An infinite octahedral (1T) layer of ZnCl₂, with a cell of 6.9 bohr and model ions

The sheet has two axes of 6.9 bohr at 120°, and each cell holds Zn at (0, 0, 0) and Cl at ±(1/3, 2/3, 2.6), given as two fractions of those axes and a height z in bohr. The atoms are clamped model ions, with Z = 2, r_c = 0.9 for Zn, and Z = 7, r_c = 0.74 for Cl. They repel as point charges, and attract an electron by −Z[erf(2r/r_c + 2) + erf(2r/r_c − 2)]/2r. Electrons, N = 16 per cell, move in all of three-dimensional space with kinetic energy p²/2 and repulsion 1/r (atomic units). Bound the ground-state energy per cell, e, in the limit of large periodic supercells. Then do the same for a second geometry (sheet of corner-sharing squares), with N = 16. That sheet has two perpendicular axes of 8.9 bohr, and each cell holds Zn at (0, 0, 0) and Cl at (1/2, 0, 0), (0, 1/2, 0), given as two fractions of those axes and a height z in bohr.

Bounds are rounded outwards (lower ones down, upper ones up). Gaps, percentages and bounds on energy differences come from the printed numbers.

From below. Replace the repulsion by erf(r/s)/r with s = 1.4, which is smaller and has a positive Fourier transform. Its energy then lies above its tangent at any reference charge (Onsager). Neutralize each ion by Gaussian clouds ∝ exp(−r²/w²), with the charges Zn 2 (w = 2.7); Cl 7 (w = 1.6). The electrons become independent, and a cloud of charge q adds q erf(r/√(w² + s²))/r to its ion's potential, which makes it short-ranged:

r | 0.4 | 0.8 | 2 | 3 | 4
Zn | 0.45 | −0.22 | −0.35 | −0.11 | −0.031
Cl | 2.0 | −1.6 | −0.64 | −0.11 | −0.014

The constants per cell are −N/(s√π) = −6.448 for the electrons' self-energy, −21.334 for the clouds', and 0.944 from the leftover repulsions Σqq′ erfc(d/√(w² + w′² + s²))/d between sites at distance d. They come from these pairs, at unrounded d:

pair | d | number per cell | energy
Zn–Cl | 4.757 | 6 | 0.888
Cl–Cl | 6.551 | 3 | 0.011
Zn–Zn | 6.900 | 3 | 0.029
Cl–Cl | 6.900 | 6 | 0.010
Zn–Cl | 8.381 | 6 | 0.006
others | – | – | 0.0002

Neumann walls can only lower the levels, so cut space at a centred slab of thickness 14. Outside it the potential exceeds −0.0058, so nothing there lies below the Fermi level, −0.269. Each screened ion's potential is negative from the walls on, so adding its mirror images lowers the potential inside and makes it periodic. Those bands are certified with 1952 cosine and plane waves, where a Schur complement for the others costs 0.036, and on 64 k-points, where concavity in k costs 0.046. With both allowances they sum to at least −7.333, and the occupied ones, with all but the farthest waves' part of that complement, are:

band | near k = 0 | sampled range | electrons | energy
1 | −0.906 | −0.906 to −0.892 | 2 | −1.794
2 | −0.893 | −0.893 to −0.890 | 2 | −1.781
3 | −0.362 | −0.378 to −0.360 | 2 | −0.735
4 | −0.278 | −0.349 to −0.278 | 2 | −0.661
5 | −0.277 | −0.331 to −0.277 | 2 | −0.616
6 | −0.277 | −0.309 to −0.277 | 2 | −0.589
7 | −0.269 | −0.288 to −0.269 | 2 | −0.559
8 | −0.269 | −0.279 to −0.269 | 2 | −0.548
The energies total −7.283. Concavity, the farthest waves and rounding take off another 0.050.

From above. Take Bloch orbitals that vanish on the walls (1843 waves, periodic parts frozen around each of 16 k-points). Confining the electric field to the slab can only raise its energy (Thomson), which bounds the electrostatics by an Ewald sum over mirror images, whose cores only repel. The freezing damps exchange at separation r by no more than a factor 1 − (r/13)², and what lies beyond is negative and dropped.

trial state | kinetic | ions and Hartree ≤ | exchange ≤ | e ≤ | time
unpolarized | 9.960 | −33.435 | −5.302 | −28.77 | 16 s

The lower bound depends on the clouds as follows, each with its own s. The sums list the three constants in the order above, and gaps are relative to the trial state's exchange energy.

clouds | s | constants + bands | e ≥ | gap to −28.77, over 5.302 | time
points (w = 0) | 2.1 | −4.299 − 27.403 + 0.024 − 6.090 | −37.77 | 170% | 15 s
Zn 2 (w = 2.7); Cl 7 (w = 1.6) | 1.4 | −6.448 − 21.334 + 0.944 − 7.333 | −34.18 | 102% | 16 s

At fixed clouds, s trades two losses, measured here in the best trial state: the dropped repulsion erfc(r/s)/r, mirror images included, and the energy of the density's fluctuations about its mean.

s | dropped repulsion | fluctuations | constants + bands | e ≥
0.63 | 0.505 | 9.46 | −14.329 − 24.123 + 0.654 − 1.971 | −39.77
0.98 | 1.22 | 4.80 | −9.211 − 22.995 + 0.753 − 3.590 | −35.05
1.4 | 2.45 | 2.58 | −6.448 − 21.334 + 0.944 − 7.333 | −34.18
1.8 | 3.88 | 1.61 | −5.015 − 19.657 + 1.221 − 11.616 | −35.07
2.1 | 5.07 | 1.19 | −4.299 − 18.428 + 1.510 − 14.983 | −36.20

The walls can also be moved in. The spreads are the electrons' uncertified rms z.

slab | potential outside ≥ | e ≥ (Neumann) | spread | e ≤ (Dirichlet) | spread
10 | −0.34 | −34.83 | some at the floor | −28.17 | 2.58
12 | −0.051 | −34.22 | 2.74 | −28.70 | 2.68
14 | −0.0058 | −34.18 | 2.72 | −28.77 | 2.72

So −34.18 ≤ e ≤ −28.77, a gap of 0.338 per electron. Per cell it is 102% of the trial exchange energy and 19% of the upper bound's size. Narrowing the slab to 10 costs 0.65 below and 0.60 above, and there the proved floor outside, which is not sharp, limits the Fermi level. At s = 1.4 the two losses make up 45.3% and 47.7% of the gap, and the band sum's allowances 1.5%, which leaves 5.5% for the rest.

The second sheet. With s = 1.4 and the clouds Zn 1 (w = 2.9) + 1 (w = 2.8); Cl 7 (w = 1.5), the pair terms include 0.921 from 4 Zn–Cl at 4.450, 0.014 from 4 Cl–Cl at 6.293 and 0.003 from 2 Zn–Zn at 8.900. In a slab of 11, the floor outside is −0.0057 and the bands fill to −0.171:

band | parity | near k = 0 | sampled range | electrons | energy
1 | even in z | −0.828 | −0.828 to −0.818 | 2 | −1.644
2 | even in z | −0.807 | −0.816 to −0.807 | 2 | −1.626
3 | even in z | −0.313 | −0.379 to −0.313 | 2 | −0.686
4 | even in z | −0.301 | −0.301 to −0.256 | 2 | −0.557
5 | even in z | −0.208 | −0.253 to −0.208 | 2 | −0.469
6 | odd in z | −0.242 | −0.242 to −0.221 | 2 | −0.461
7 | odd in z | −0.204 | −0.218 to −0.204 | 2 | −0.426
8 | even in z | −0.195 | −0.208 to −0.171 | 2 | −0.386
The energies total −6.255. Concavity, the farthest waves and rounding take off another 0.056.

trial state | kinetic | ions and Hartree ≤ | exchange ≤ | e ≤ | time
unpolarized | 9.889 | −33.392 | −5.282 | −28.78 | 9 s

clouds | s | constants + bands | e ≥ | gap to −28.78, over 5.282 | time
points (w = 0) | 2.1 | −4.299 − 27.403 + 0.035 − 6.101 | −37.77 | 170% | 9 s
Zn 2 (w = 2.9); Cl 7 (w = 1.5) | 1.4 | −6.448 − 22.275 + 0.981 − 6.362 | −34.11 | 101% | 9 s
Zn 1 (w = 2.9) + 1 (w = 2.8); Cl 7 (w = 1.5) | 1.4 | −6.448 − 22.283 + 0.939 − 6.311 | −34.11 | 101% | 8 s

s | dropped repulsion | fluctuations | constants + bands | e ≥
0.63 | 0.500 | 9.48 | −14.329 − 25.539 + 0.698 − 1.527 | −40.70
0.98 | 1.21 | 4.81 | −9.211 − 24.205 + 0.782 − 2.718 | −35.36
1.4 | 2.41 | 2.59 | −6.448 − 22.283 + 0.939 − 6.311 | −34.11
1.8 | 3.81 | 1.61 | −5.015 − 20.385 + 1.157 − 10.728 | −34.98
2.1 | 4.95 | 1.19 | −4.299 − 19.020 + 1.378 − 14.178 | −36.12

slab | potential outside ≥ | e ≥ (Neumann) | spread | e ≤ (Dirichlet) | spread
7 | −0.14 | −34.25 | 1.19 | −28.58 | 1.11
9 | −0.027 | −34.13 | 1.17 | −28.75 | 1.18
11 | −0.0057 | −34.11 | 1.16 | −28.78 | 1.21

So −34.11 ≤ e ≤ −28.78, a gap of 0.333 per electron. Per formula unit, the second energy minus the first lies between −5.34 and 5.40, though the upper bounds alone differ by −0.01.